Effective mass along ∇x from the ground state's density, in a simple cubic lattice with space group Pn3̄

In the infinite continuum, H = −∇² + (∇²√ρ)/√ρ has ground state √ρ, where

ρ = 1 + 0.8 C₁ + 0.1 C₂
C₁ = cos x cos y cos z
C₂ = cos(3x + y) − cos(3x − y) + cyclic

For small k along ∇x the lowest band is φ|k|². Bound φ = m/m*, which is also a mean-field condensate's superfluid fraction at this density. “+ cyclic” adds the two images, under x → y → z → x, of all the terms before it in its sum.

Bounds are rounded outwards (lower ones down, upper ones up). Percentages come from the printed numbers.

For periodic u, the state √ρ exp(iκ(x + u)) has energy κ²J, where J = ⟨ρ|∇(x + u)|²⟩ is a mean over the cell. The best u is exact to order κ², so φ = min J. Subdividing the cell proves 0.15 ≤ ρ ≤ 1.81, so φ ≥ 0.15. By Cauchy–Schwarz, any conserved current also gives a lower bound. A uniform one gives φ ≥ 1/⟨1/ρ⟩ ≥ 0.85, and straight streamlines (Leggett) the mean of each line's harmonic mean, φ ≥ 0.88. At fixed x, ρ averages to 1, so no u(x) improves on φ ≤ 1.

Any u has a residual r = ∇·ρ∇(x + u), and correcting it would lower J by exactly ⟨r (−∇·ρ∇)⁻¹ r⟩. Replacing ρ there by its extremes puts the minimum between J − R/0.15 and J − R/1.81, where R = ⟨r (−∇²)⁻¹ r⟩. These 24 waves are needed, with −∇²f = tf:

wave | t | mean square
f₁ = sin x cos y cos z | 3 | 1/8
f₂ = cos 3x sin y | 10 | 1/4
f₃ = cos x sin 3z | 10 | 1/4
f₄ = sin 2x | 4 | 1/2
f₅ = cos y sin 2z | 5 | 1/4
f₆ = sin 2x cos 2y | 8 | 1/4
f₇ = sin 2x cos 2z | 8 | 1/4
f₈ = cos 2x sin 2y cos z | 9 | 1/8
f₉ = cos 2x cos y sin 2z | 9 | 1/8
f₁₀ = sin x sin 2y sin 2z | 9 | 1/8
f₁₁ = sin 2x cos 2y cos 2z | 12 | 1/8
f₁₂ = cos 3x cos 2y sin z | 14 | 1/8
f₁₃ = sin 2x sin y sin 3z | 14 | 1/8
f₁₄ = cos x sin 3y cos 2z | 14 | 1/8
f₁₅ = cos y sin 4z | 17 | 1/4
f₁₆ = cos 4x sin 2y cos z | 21 | 1/8
f₁₇ = cos 2x cos y sin 4z | 21 | 1/8
f₁₈ = sin x sin 4y sin 2z | 21 | 1/8
f₁₉ = sin 4x sin y sin 3z | 26 | 1/8
f₂₀ = cos 3x cos 4y sin z | 26 | 1/8
f₂₁ = cos x sin 3y cos 4z | 26 | 1/8
f₂₂ = sin 6x | 36 | 1/2
f₂₃ = sin 6x cos 2y | 40 | 1/4
f₂₄ = sin 2x cos 6z | 40 | 1/4

∇x·∇C₁ = −f₁ and ∇x·∇C₂ = −6 f₂ − 2 f₃. So u = 0 has r = −0.8 f₁ − 0.6 f₂ − 0.2 f₃ and R = 0.8²×(1/8)/3 + 0.6²×(1/4)/10 + 0.2²×(1/4)/10 ≈ 0.03667, giving 0.755 ≤ φ ≤ 0.980, which gains nothing from below. Next vary u in f₁, f₂ and f₃.

−∇·(C₁∇f₁) = (1/4) f₄ + (1/2) f₆ + (1/2) f₇ + (3/4) f₁₁
−∇·(C₂∇f₁) = (1/2) f₅ − (1/2) f₈ + (1/2) f₉ − (1/2) f₁₀ − (5/2) f₁₅ + (7/2) f₁₆ + (7/2) f₁₇ − (7/2) f₁₈
−∇·(C₁∇f₂) = 2 f₈ + (7/2) f₁₆
−∇·(C₂∇f₂) = −7 f₁₂ + 7 f₁₃ − 13 f₁₉ + 13 f₂₀ − 9 f₂₂ + 10 f₂₃
−∇·(C₁∇f₃) = (3/2) f₅ + 2 f₉ + 3 f₁₅ + (7/2) f₁₇
−∇·(C₂∇f₃) = −f₄ − 7 f₁₃ − 7 f₁₄ − 13 f₁₉ + 13 f₂₁ + 10 f₂₄

With coefficients c₁, c₂ and c₃, J = 1 + 0.2 c₁ + 0.3 c₂ + 0.1 c₃ + 0.375 c₁² + 2.5 c₂² + 2.5 c₃². Near its minimum, u = −0.27 f₁ − 0.06 f₂ − 0.02 f₃ has J ≈ 0.9633 and
r = 0.01 f₁ + 0.052 f₄ + 0.0375 f₅ + 0.108 f₆ + 0.108 f₇ + 0.0825 f₈ + 0.0455 f₉ − 0.0135 f₁₀ + 0.162 f₁₁ − 0.042 f₁₂ + 0.028 f₁₃ − 0.014 f₁₄ − 0.0195 f₁₅ + 0.2625 f₁₆ + 0.1505 f₁₇ − 0.0945 f₁₈ − 0.104 f₁₉ + 0.078 f₂₀ + 0.026 f₂₁ − 0.054 f₂₂ + 0.06 f₂₃ + 0.02 f₂₄.
Then R ≈ 0.00232 (its largest parts being 18% from f₁₆, 16% from f₆ and 16% from f₇), so 0.947 ≤ φ ≤ 0.963. The best u has the symmetry of ∇x·∇ρ, and all such waves up to a cutoff give:

symmetrized waves in u | J ≤ | φ ≥ | φ ≤ | width/(1 − φ) | time
18 with t ≤ 10 | 0.9621 | 0.9538 | 0.9614 | 19% | 1 ms
41 with t ≤ 18 | 0.9616 | 0.9557 | 0.9611 | 14% | 1 ms
92 with t ≤ 32 | 0.96064 | 0.95958 | 0.96055 | 2.5% | 8 ms
204 with t ≤ 53 | 0.96044 | 0.96031 | 0.96043 | 0.30% | 10 ms
366 with t ≤ 78 | 0.960416 | 0.960389 | 0.960414 | 0.063% | 61 ms

So 1.041217 ≤ m*/m ≤ 1.041245. The table's percentages take 1 − φ as 0.039586. Second order in ρ − 1 gives 1 − 0.03667, which is provably too high, by about 7.4% of 1 − φ.

Changing the modulation gives:

ρ | second order | certified φ
1 + 0.4 C₁ + 0.05 C₂ | 0.9908 | [0.9906, 0.9907]
1 + 0.1 C₂ | 0.9900 | [0.9898, 0.9899]
1 + 0.8 C₁ | 0.9733 | [0.9716, 0.9717]